Ising model on the hexagonal lattice of chains, with J₁, J₂, J₃ and J₅

The infinite hexagonal lattice of chains consists of the integer points (x, y, z), with metric R² = 3x² + 3xy + 3y² + 2z². Each site has a spin σ = ±1, and H = Σ J σᵢσⱼ, counting each pair once, with couplings labelled by symmetry class.

class | R² | example | pairs per site
1 | 2 | (0,0,0) to (0,0,1) | 1
2 | 3 | (0,0,0) to (1,0,0) | 3
3 | 5 | (0,0,0) to (1,0,1) | 6
5 | 9 | (0,0,0) to (1,1,0) | 3

Bound the ground-state energy per site, E₀, for (J₁, J₂, J₃, J₅) = (−4, 3, −2, 2), (20, 16, 9, −11), (5, 3, 1, −1), (−10, 5, 1, −1) and (−3, 2, 1, 1).

With spatial averages C = ⟨σᵢσⱼ⟩, the energy per site is E = J₁C₁ + 3J₂C₂ + 6J₃C₃ + 3J₅C₅. An inequality that holds in every state of a small cluster can be averaged over all the cluster's symmetry images. That makes it a linear constraint on these moments in any configuration, periodic or not. Below, a, b, c, … are the values on a cluster's sites, in order, and brackets give the classes of their pairs. Each step adds a constraint that the last optimum violates, and minimizes E again. The steps were picked from a wider search, with the final certificate known.

For (−4, 3, −2, 2), E = −4C₁ + 9C₂ − 12C₃ + 6C₅. Term by term, E ≥ −31 at the moments (C₁, C₂, C₃, C₅) = (1, −1, 1, −1).
On the triangle a (0,0,0), b (0,1,0), c (1,0,1) [ab in class 2; ac, bc in 3], ⟨(a+b−c)²⟩ = 3 + 2C₂ − 4C₃ ≥ 1, as the sum is odd, so L₁ = 1 + C₂ − 2C₃ ≥ 0. It was −2 at the last optimum; now linear programming gives E ≥ −19 at (1, −1, 0, −1).
On the equilateral triangle a (2,0,0), b (0,1,0), c (1,2,0) [all pairs in class 5], (a+b+c)² ≥ 1 gives L₂ = 1 + 3C₅ ≥ 0. It was −2; now E ≥ −15 at (1, −1, 0, −1/3).
On (0,0,0), (1,0,0), (0,0,1) [ac in 1; ab in 2; bc in 3], (a+b−c)² ≥ 1 gives L₃ = 1 − C₁ + C₂ − C₃ ≥ 0. It was −1; now E ≥ −11 at (0, −1, 0, −1/3).
On (0,0,0), (1,0,0), (0,1,0) [all pairs in class 2], (a+b+c)² ≥ 1 gives L₄ = 1 + 3C₂ ≥ 0. It was −2; now E ≥ −31/3 at (1/3, −1/3, 1/3, −1/3).
On a (0,0,0), b (1,0,0), c (1,1,0), d (1,0,1), e (0,1,1) [bd in 1; ab, bc, de in 2; ad, ae, be, cd, ce in 3; ac in 5], ⟨(a+b+c−d−e)²⟩ = 5 − 2C₁ + 6C₂ − 10C₃ + 2C₅ ≥ 1, so L₅ = 2 − C₁ + 3C₂ − 5C₃ + C₅ ≥ 0. It was −4/3; now E ≥ −23/3 at (2/3, −1/3, 0, −1/3).
On a (0,0,0), b (1,0,0), c (0,1,0), d (0,0,1), e (1,0,1) [ad, be in 1; ab, ac, bc, de in 2; ae, bd, cd, ce in 3], ⟨(a+b+c−d−e)²⟩ = 5 − 4C₁ + 8C₂ − 8C₃ ≥ 1, so L₆ = 1 − C₁ + 2C₂ − 2C₃ ≥ 0. It was −1/3; now E ≥ −7 at (1, 1/3, 1/3, −1/3).
The certificate is E + 7 = (3/2)L₂ + (3/2)L₅ + (9/4)L₆ + (1/4)(1 − C₁), in which no term is negative. From above, a search of periodic cells suggests σ = −1 only where y ≡ 0, 1 mod 4 (4-site cell). Per cell 0 of 4, 4 of 12, 8 of 24 and 8 of 12 pairs are antiparallel, which matches the optimum, so E₀ = −7.
Relative to the ordering energy (a uniformly random configuration’s energy minus this one’s), 7, the gap went 343%, 171%, 114%, 57%, 48%, 9.5%, 0, and dropping one constraint reopens it to 43% (L₂), 29% (L₅) or 9.5% (L₆). For general couplings the multipliers are (J₂ + 2J₃ + 2J₅)/2 on L₂, (−3J₂ − 6J₃)/2 on L₅, (15J₂ + 18J₃)/4 on L₆ and (−4J₁ − 9J₂ − 6J₃)/4 on (1 − C₁). Varying J₃ alone, the proof holds for −5/2 ≤ J₃ ≤ −11/6.

For (20, 16, 9, −11), E = 20C₁ + 48C₂ + 54C₃ − 33C₅. With L₁ to L₆, E ≥ −123 at (−1, −1/3, −1, 1).
On the sites of L₁, (a+b+c)² ≥ 1 gives L₇ = 1 + C₂ + 2C₃ ≥ 0. It was −4/3; now E ≥ −87 at (−1, −1/3, −1/3, 1).
On the sites of L₃, (a+b+c)² ≥ 1 gives L₈ = 1 + C₁ + C₂ + C₃ ≥ 0. It was −2/3; now E ≥ −221/3 at (−1/3, −1/3, −1/3, 1).
On the sites of L₆, ⟨(a+b+c+d+e)²⟩ = 5 + 4C₁ + 8C₂ + 8C₃ ≥ 1, so L₉ = 1 + C₁ + 2C₂ + 2C₃ ≥ 0. It was −2/3; now E ≥ −181/3 at (1/3, −1/3, −1/3, 1).
The certificate is E + 181/3 = (1/3)L₄ + 7L₇ + 20L₉ + 33(1 − C₅). Take σ = −1 only where 2x − 2y + 3z ≡ 0, 1, 3 mod 6 (6-site cell). Per cell 2 of 6, 12 of 18, 24 of 36 and 0 of 18 pairs are antiparallel, which matches the optimum, so E₀ = −181/3.
Relative to the ordering energy, 181/3, the gap went 104%, 44%, 22%, 0, and dropping one constraint reopens it to 0.28% (L₄), 11% (L₇) or 22% (L₉). The simpler choice of σ = −1 only where z ≡ 0 mod 2 (2-site cell) has moments (−1, 1, −1, 1), so the certificate's nonzero term is L₄ = 4, and it lies (1/3)·4 = 4/3 above the lower bound.

For (5, 3, 1, −1), E = 5C₁ + 9C₂ + 6C₃ − 3C₅. With L₁ to L₉, E ≥ −9 at (−1, −1/3, 1/3, 1).
The certificate is E + 9 = L₁ + 4L₉ + (1 + C₁) + 3(1 − C₅). Take σ = −1 only where 2x − 2y + 3z ≡ 0, 1, 2 mod 6 (6-site cell). Per cell 6 of 6, 12 of 18, 12 of 36 and 0 of 18 pairs are antiparallel, which matches the optimum, so E₀ = −9.
Relative to the ordering energy, 9, dropping one constraint reopens the gap to 7.4% (L₉). Dropping just L₁ costs nothing. For general couplings the multipliers are J₂ − 2J₃ on L₁, J₂ + J₃ on L₉, J₁ − J₂ − J₃ on (1 + C₁) and −3J₅ on (1 − C₅). Varying J₅ alone, the proof holds for J₅ ≤ 0. Above 0 the structure is beaten by σ = −1 only where y + z ≡ 0 mod 2 (2-site cell), with moments (−1, −1/3, 1/3, −1/3).

For (−10, 5, 1, −1), E = −10C₁ + 15C₂ + 6C₃ − 3C₅. With L₁ to L₉, E ≥ −20 at (1, −1/3, −1/3, 1).
The certificate is E + 20 = 4L₄ + 3L₇ + 10(1 − C₁) + 3(1 − C₅). Take σ = +1 only where x − y ≡ 0 mod 3 (3-site cell). Per cell 0 of 3, 6 of 9, 12 of 18 and 0 of 9 pairs are antiparallel, which matches the optimum, so E₀ = −20.
Relative to the ordering energy, 20, dropping one constraint reopens the gap to 10% (L₇). Dropping just L₄ costs nothing. As C₃ = −1/3 − (1/6)L₄ + (1/2)L₇, any configuration within ε of E₀ has −1/3 − (1/24)ε ≤ C₃ ≤ −1/3 + (1/6)ε.

For (−3, 2, 1, 1), E = −3C₁ + 6C₂ + 6C₃ + 3C₅. With L₁ to L₉, E ≥ −8 at (1, −1/3, −1/3, −1/3).
The certificate is E + 8 = L₂ + L₄ + 3L₇ + 3(1 − C₁). Take σ = −1 only where y ≡ 0 mod 2 (2-site cell). Per cell 0 of 2, 4 of 6, 8 of 12 and 4 of 6 pairs are antiparallel, which matches the optimum, so E₀ = −8.
Relative to the ordering energy, 8, dropping one constraint reopens the gap to 25% (L₂) or 25% (L₇). Dropping just L₄ costs nothing. The simpler choice of σ = +1 everywhere has moments (1, 1, 1, 1), so the certificate's nonzero terms are L₂ = 4, L₄ = 4 and L₇ = 4, and it lies 4 + 4 + 3·4 = 20 above the lower bound.

The searches whose results were kept took 1 s.